BH₂⁶⁺ as a scalene triangle: a lower bound from the local energy of a combination of Slater functions

An electron moves around these fixed nuclei, with positions (x, y, z) in bohr:
  1: charge 5 at (0.01, 0, 0)
  2: charge 1 at (−0.48, 0.04, 0)
  3: charge 1 at (−0.28, −0.34, 0)
E is the ground-state energy. In atomic units, without the constant repulsion between the nuclei, H = −∇²/2 + V, where V is the sum over the nuclei of −(charge)/(distance from the nucleus). Write Δ for ∇².
A variational calculation with many Gaussians gives E ≈ −16.795 (computed). The task is to prove a lower bound without a basis set.

Terms that are alike share a coefficient, and are written as sums:
  Σ is over all the nuclei
  Σ_A is over nucleus 1
  Σ_B is over nucleus 2
  Σ_C is over nucleus 3
  Σ_K is over the pair (1, 3), 0.45 apart
  Σ_L is over the pair (2, 3), 0.43 apart
  Σ_M is over the pair (1, 2), 0.49 apart
  Σ_T is over the triple (1, 2, 3)
Inside a sum, a, b and d are the electron's distances from the first, second and third nucleus. So |∇a| = 1 and Δa = 2/a, and c = ∇a·∇b is the cosine of the angle between the directions to the two nuclei. Also r² = x² + y² + z².

For a positive function P, which may have cusps but no kink across a surface, the local energy of φ = P is
  W = Hφ/φ = V − ΔP/(2P).
For any state ψ, integration by parts gives ⟨ψ|H − W|ψ⟩ = ∫|∇ψ − ψ∇φ/φ|²/2 ≥ 0, so E ≥ inf W (Barta's inequality). If P is a linear combination of fixed functions, W ≥ a given bound is one linear constraint on the coefficients for each point, so the best bound comes from linear programs, and needs no integrals. Only a few constraints are active. Adding a multiple of f to P changes W at the rate ((V − W)f − Δf/2)/P. The sum of these rates, weighted by the active constraints' Lagrange multipliers, is the rate at which the best bound starts to change, so it gives the coefficient's sign. The exception is an f that outgrows P far away, as a negative coefficient would then make P negative. Limits are for ε → 0⁺. Where W diverges, the constraint is that its leading coefficient is not negative, and the rates are those of that coefficient. The rates use the printed coefficients. Multipliers and optimized values are only computed. The multipliers add up to 1, apart from those where W diverges, and negligible ones are left out. “Proved” means that P > 0 and W ≥ the bound were verified for all configurations by interval arithmetic on boxes, with 1/r as a coordinate far away, and with each pole bounded through its coefficient. Proved bounds are rounded down, and the gaps and their percentages come from the bounds and E as printed.

Far away, W tends to −k²/2 if P falls off as exp(−kr), so the bound can only approach E if k ≤ √(−2E) ≈ 5.80. Start with equal orbitals on all the nuclei, P = Σ(exp(−5.4a)). At a nucleus, W has a pole with coefficient 5.4/P minus the charge. For one nucleus of each kind:
  nucleus 1: P ≈ 1.160, coefficient −0.345
  nucleus 2: P ≈ 1.169, coefficient 3.619
  nucleus 3: P ≈ 1.188, coefficient 3.545
A negative pole leaves W unbounded below, so this gives no bound.

Each new term comes from a scan of simple ones, with exponents and constants sized from the variational calculation. Every candidate in turn is added, with all the coefficients roughly optimized, and is set aside if that fails or makes them very large. One of the rest is picked by how close its bound comes to the computed E, with a penalty for a long formula. The other candidates shown are sampled afterwards, favouring those that gain, but leaving out any that beat it or nearly tie. Pairs of the candidates shown are tried too, though some may be skipped. A pair is kept only if it looks clearly better than those tried that include the term picked and have no tiny coefficient. The search also tries dropping a term that it added earlier. These tries are reported only when they are adopted.

Round 1. About 120 candidates are tried for a term βf, including these:
  f = Σ_K(exp(−5.4a − 2.7b)), Δf = Σ_K((−10.8/a − 5.4/b + 7.29(5 + 4c)) exp(−5.4a − 2.7b)).
  f = Σ_T(abd exp(−1.8a − 1.8b − 1.8d)). It outgrows P far away, so β ≥ 0.
  f = Σ_L(b exp(−5.4a)), Δf = Σ_L((2/b − 10.8b/a + 29.16b − 10.8c) exp(−5.4a)). It outgrows P far away, so β ≥ 0.
  f = Σ_C(exp(−5.4a)), Δf = Σ_C((29.16 − 10.8/a) exp(−5.4a)).
  f = Σ_K(exp(−5.4a)/(1 + b)), Δf = Σ_K((−10.8/(a(1 + b)) + 29.16/(1 + b) − 2/(b(1 + b)²) + 10.8c/(1 + b)² + 2/(1 + b)³) exp(−5.4a)).
  f = Σ_K((b − a) exp(−5.4b)), Δf = Σ_K((−2/a + 2/b − 10.8(b − a)/b + 10.8(c − 1) + 29.16(b − a)) exp(−5.4b)).
  f = Σ_M(ab exp(−5a − 5b)), Δf = Σ_M((2a/b + 2b/a − 10a(2 + c) − 10b(2 + c) + 2c + 50ab(1 + c)) exp(−5a − 5b)).
With all the coefficients optimized again:
  f | best β | bound
  Σ_K(exp(−5.4a − 2.7b)) | 3.9 | −24.0
  Σ_T(abd exp(−1.8a − 1.8b − 1.8d)) | no bound
  Σ_L(b exp(−5.4a)) | no bound
  Σ_C(exp(−5.4a)) | −0.95 | −23.1
  Σ_K(exp(−5.4a)/(1 + b)) | 9.9 | −19.6
  Σ_K((b − a) exp(−5.4b)) | −3.6 | −40.5
  Σ_M(ab exp(−5a − 5b)) | −13 | −26.2
Keep Σ_K(exp(−5.4a)/(1 + b)), so that P = Σ(exp(−5.4a)) + β Σ_K(exp(−5.4a)/(1 + b)).
With β = 10, E ≥ −19.6 is proved, which leaves a gap of 2.8 to the computed E.
At the optimum, the active constraint is:
  (1) (−0.23, 0.15, 0), 0.27 from nucleus 2: multiplier 1

Round 2. About 120 candidates are tried for a term γf, including these:
  f = Σ_A(a exp(−5.4a)), Δf = Σ_A((2/a − 21.6 + 29.16a) exp(−5.4a)). It outgrows P far away, so γ ≥ 0.
  f = Σ_M((a + b)² exp(−2.7a − 2.7b)), Δf = Σ_M((4(a + b)/a − 5.4(a + b)²/a + 4(a + b)/b − 5.4(a + b)²/b + 4(1 + c) − 21.6(1 + c)(a + b) + 14.58(1 + c)(a + b)²) exp(−2.7a − 2.7b)). It outgrows P far away, so γ ≥ 0.
  f = Σ_A(a² exp(−10a)), Δf = Σ_A((6 − 60a + 100a²) exp(−10a)).
  f = Σ_K(a exp(−5.4b)), Δf = Σ_K((2/a − 10.8a/b + 29.16a − 10.8c) exp(−5.4b)). It outgrows P far away, so γ ≥ 0.
  f = exp(−5.4√(0.2 + r²)), Δf = (29.16r²/(0.2 + r²) + 5.4r²/((0.2 + r²)√(0.2 + r²)) − 16.2/√(0.2 + r²)) exp(−5.4√(0.2 + r²)).
  f = Σ_K((b − a) exp(−5.4b)).
  f = Σ_M(ab exp(−5a − 5b)).
With all the coefficients optimized again:
  f | rate at (1) | best γ | bound
  Σ_A(a exp(−5.4a)) | 0.23 | 2.9 | −19.10
  Σ_M((a + b)² exp(−2.7a − 2.7b)) | −0.27 | no gain (meaning under about 1% of what is left to gain)
  Σ_A(a² exp(−10a)) | 0.035 | 21 | −18.96
  Σ_K(a exp(−5.4b)) | −0.12 | no gain
  exp(−5.4√(0.2 + r²)) | 0.19 | 5.0 | −18.96
  Σ_K((b − a) exp(−5.4b)) | 0.11 | 1.4 | −19.45
  Σ_M(ab exp(−5a − 5b)) | 0.045 | 42 | −18.48
Keep Σ_M(ab exp(−5a − 5b)), so that P = Σ(exp(−5.4a)) + β Σ_K(exp(−5.4a)/(1 + b)) + γ Σ_M(ab exp(−5a − 5b)).
With γ = 40 and β = 13, E ≥ −18.49 is proved, which leaves a gap of 1.7.
At the optimum, the active constraints are:
  (1) (−0.02, 0.18, 0), 0.18 from nucleus 1: multiplier 0.5
  (2) (−0.11, −0.11, 0.64), 0.66 from nucleus 1: multiplier 0.5

Round 3. So far k = 5.4. Try other values in P = Σ(exp(−ka)) + β Σ_K(exp(−ka)/(1 + b)) + γ Σ_M(ab exp(−5a − 5b)), optimizing the coefficients for each:
  k = 4.1: set aside (meaning that the optimization failed, or made a coefficient far larger)
  k = 4.6: set aside
  k = 5: set aside
  k = 5.4: −18.48
  k = 5.7: −19.40
So k stays at 5.4.

Round 4. About 120 candidates are tried for a term δf, including these:
  f = Σ_K(exp(−2.7a − 5.4b)), Δf = Σ_K((−5.4/a − 10.8/b + 7.29(5 + 4c)) exp(−2.7a − 5.4b)).
  f = Σ_K((a + b) exp(−2.7a − 2.7b)), Δf = Σ_K((2/a − 5.4(a + b)/a + 2/b − 5.4(a + b)/b − 10.8(1 + c) + 14.58(1 + c)(a + b)) exp(−2.7a − 2.7b)). It outgrows P far away, so δ ≥ 0.
  f = Σ_K(exp(−5.4b)/(0.3 + a)), Δf = Σ_K((−10.8/(b(0.3 + a)) + 29.16/(0.3 + a) − 2/(a(0.3 + a)²) + 10.8c/(0.3 + a)² + 2/(0.3 + a)³) exp(−5.4b)).
  f = Σ_M((a − b)² exp(−2.7a − 2.7b)), Δf = Σ_M((4(a − b)/a − 5.4(a − b)²/a − 4(a − b)/b − 5.4(a − b)²/b + 4(1 − c) + 14.58(1 + c)(a − b)²) exp(−2.7a − 2.7b)).
  f = Σ_L(exp(−1.08a − 4.32b)), Δf = Σ_L((−2.16/a − 8.64/b + 1.1664(17 + 8c)) exp(−1.08a − 4.32b)).
  f = Σ_A(exp(−5.4a)), Δf = Σ_A((29.16 − 10.8/a) exp(−5.4a)).
With all the coefficients optimized again:
  f | rates at (1), (2) | weighted sum | best δ | bound
  Σ_K(exp(−2.7a − 5.4b)) | −0.13, −0.12 | −0.13 | −2.0 | −18.21
  Σ_K((a + b) exp(−2.7a − 2.7b)) | −0.082, 0.92 | 0.42 | 0.27 | −18.41
  Σ_K(exp(−5.4b)/(0.3 + a)) | −0.49, −0.21 | −0.35 | −0.60 | −18.19
  Σ_M((a − b)² exp(−2.7a − 2.7b)) | 0.011, −0.030 | −0.0095 | no gain
  Σ_L(exp(−1.08a − 4.32b)) | −0.21, 0.14 | −0.035 | no gain
  Σ_A(exp(−5.4a)) | 0.23, 0.17 | 0.2 | 4.5 | −17.97
Keep Σ_A(exp(−5.4a)), so that P = Σ(exp(−5.4a)) + β Σ_K(exp(−5.4a)/(1 + b)) + γ Σ_M(ab exp(−5a − 5b)) + δ Σ_A(exp(−5.4a)).
With δ = 4.5, γ = 70 and β = 8.7, E ≥ −17.99 is proved, which leaves a gap of 1.2.
At the optimum, the active constraints are:
  (1) (−0.12, 0.09, 0), 0.16 from nucleus 1: multiplier 0.7
  (2) (−0.34, 0.02, 0), 0.14 from nucleus 2: multiplier 0.2
  (3) (−0.18, −0.27, 0.57), 0.58 from nucleus 3: multiplier 0.1

Round 5. About 120 candidates are tried for a term ηf, including these:
  f = Σ_K(exp(−2.7a − 2.7b)), Δf = Σ_K((−5.4/a − 5.4/b + 14.58(1 + c)) exp(−2.7a − 2.7b)).
  f = Σ_B(a exp(−10a)), Δf = Σ_B((2/a − 40 + 100a) exp(−10a)).
  f = Σ_M((a − b) exp(−5.4a)), Δf = Σ_M((2/a − 10.8(a − b)/a − 2/b + 10.8(c − 1) + 29.16(a − b)) exp(−5.4a)).
  f = Σ_L((b² − a²) exp(−10b)), Δf = Σ_L((20a²/b − 60b − 100a² + 40ac + 100b²) exp(−10b)).
  f = Σ_L(exp(−2.7a − 2.7b)/(a + b)), Δf = Σ_L((−5.4/(a(a + b)) − 5.4/(b(a + b)) + 14.58(1 + c)/(a + b) − 2/(a(a + b)²) − 2/(b(a + b)²) + 10.8(1 + c)/(a + b)² + 4(1 + c)/(a + b)³) exp(−2.7a − 2.7b)).
  f = y² exp(−10√(0.05 + r²)), Δf = (2 + 100r²y²/(0.05 + r²) + 10r²y²/((0.05 + r²)√(0.05 + r²)) − 70y²/√(0.05 + r²)) exp(−10√(0.05 + r²)).
  f = Σ_C(exp(−5.4a)/(1 + a)), Δf = Σ_C((−10.8/(a(1 + a)) + 29.16/(1 + a) − 2/(a(1 + a)²) + 10.8/(1 + a)² + 2/(1 + a)³) exp(−5.4a)).
With all the coefficients optimized again:
  f | rates at (1), (2), (3) | weighted sum | best η | bound
  Σ_K(exp(−2.7a − 2.7b)) | −0.16, 0.0030, 0.28 | −0.083 | no gain
  Σ_B(a exp(−10a)) | −0.038, 0.45, −0.023 | 0.061 | 0.53 | −17.94
  Σ_M((a − b) exp(−5.4a)) | 0.44, 0.78, 0.083 | 0.47 | 2.6 | −17.58
  Σ_L((b² − a²) exp(−10b)) | 0.0039, 0.047, 0.033 | 0.015 | 2.0 | −17.94
  Σ_L(exp(−2.7a − 2.7b)/(a + b)) | −0.59, 4.1, −0.26 | 0.38 | 0.11 | −17.95
  y² exp(−10√(0.05 + r²)) | −0.0034, −0.0062, −0.0012 | −0.0037 | −12 | −17.93
  Σ_C(exp(−5.4a)/(1 + a)) | −0.26, −0.32, −0.051 | −0.25 | −0.65 | −17.82
Keep Σ_M((a − b) exp(−5.4a)), so that P = Σ(exp(−5.4a)) + β Σ_K(exp(−5.4a)/(1 + b)) + γ Σ_M(ab exp(−5a − 5b)) + δ Σ_A(exp(−5.4a)) + η Σ_M((a − b) exp(−5.4a)).
With η = 3, δ = 9, γ = 30 and β = 7, E ≥ −17.6 is proved, which leaves a gap of 0.81.
At the optimum, the active constraints are:
  (1) (0.08, −0.4, 0), 0.36 from nucleus 3: multiplier 0.65
  (2) (−0.09, −0.28, 0.3), 0.36 from nucleus 3: multiplier 0.31
  (3) (0.06, 0.03, 0), 0.058 from nucleus 1: multiplier 0.04

Round 6. About 120 candidates are tried for a term ζf, including these:
  f = r² exp(−5.4√(0.05 + r²)), Δf = (6 + 29.16r⁴/(0.05 + r²) + 5.4r⁴/((0.05 + r²)√(0.05 + r²)) − 37.8r²/√(0.05 + r²)) exp(−5.4√(0.05 + r²)). It outgrows P far away, so ζ ≥ 0.
  f = Σ_L(exp(−4.32a − 1.08b)), Δf = Σ_L((−8.64/a − 2.16/b + 1.1664(17 + 8c)) exp(−4.32a − 1.08b)).
  f = Σ_K((b − a) exp(−5.4b)).
  f = Σ_L(exp(−2.7a − 2.7b)), Δf = Σ_L((−5.4/a − 5.4/b + 14.58(1 + c)) exp(−2.7a − 2.7b)).
  f = Σ_L(b exp(−5.4a)). It outgrows P far away, so ζ ≥ 0.
  f = Σ_A(a exp(−10a)), Δf = Σ_A((2/a − 40 + 100a) exp(−10a)).
With all the coefficients optimized again:
  f | rates at (1), (2), (3) | weighted sum | best ζ | bound
  r² exp(−5.4√(0.05 + r²)) | 0.061, 0.064, −0.086 | 0.056 | 2.1 | −17.47
  Σ_L(exp(−4.32a − 1.08b)) | −0.068, −0.046, −0.43 | −0.076 | no gain
  Σ_K((b − a) exp(−5.4b)) | 0.26, 0.24, −0.12 | 0.24 | 1.1 | −17.29
  Σ_L(exp(−2.7a − 2.7b)) | −0.042, 0.048, −0.45 | −0.030 | no gain
  Σ_L(b exp(−5.4a)) | −0.0018, −0.014, −0.20 | −0.014 | no gain
  Σ_A(a exp(−10a)) | −0.022, −0.025, −0.24 | −0.032 | −4.5 | −17.51
Keep Σ_K((b − a) exp(−5.4b)), so that P = Σ(exp(−5.4a)) + β Σ_K(exp(−5.4a)/(1 + b)) + γ Σ_M(ab exp(−5a − 5b)) + δ Σ_A(exp(−5.4a)) + η Σ_M((a − b) exp(−5.4a)) + ζ Σ_K((b − a) exp(−5.4b)).
With ζ = 1.06, η = 1.8, δ = 8, γ = 36 and β = 3.8, E ≥ −17.3 is proved, which leaves a gap of 0.51.

In all, P = Σ(exp(−5.4a)) + 3.8 Σ_K(exp(−5.4a)/(1 + b)) + 36 Σ_M(ab exp(−5a − 5b)) + 8 Σ_A(exp(−5.4a)) + 1.8 Σ_M((a − b) exp(−5.4a)) + 1.06 Σ_K((b − a) exp(−5.4b))
gives E ≥ −17.3. The gap is 3.0% of the binding energy, −E.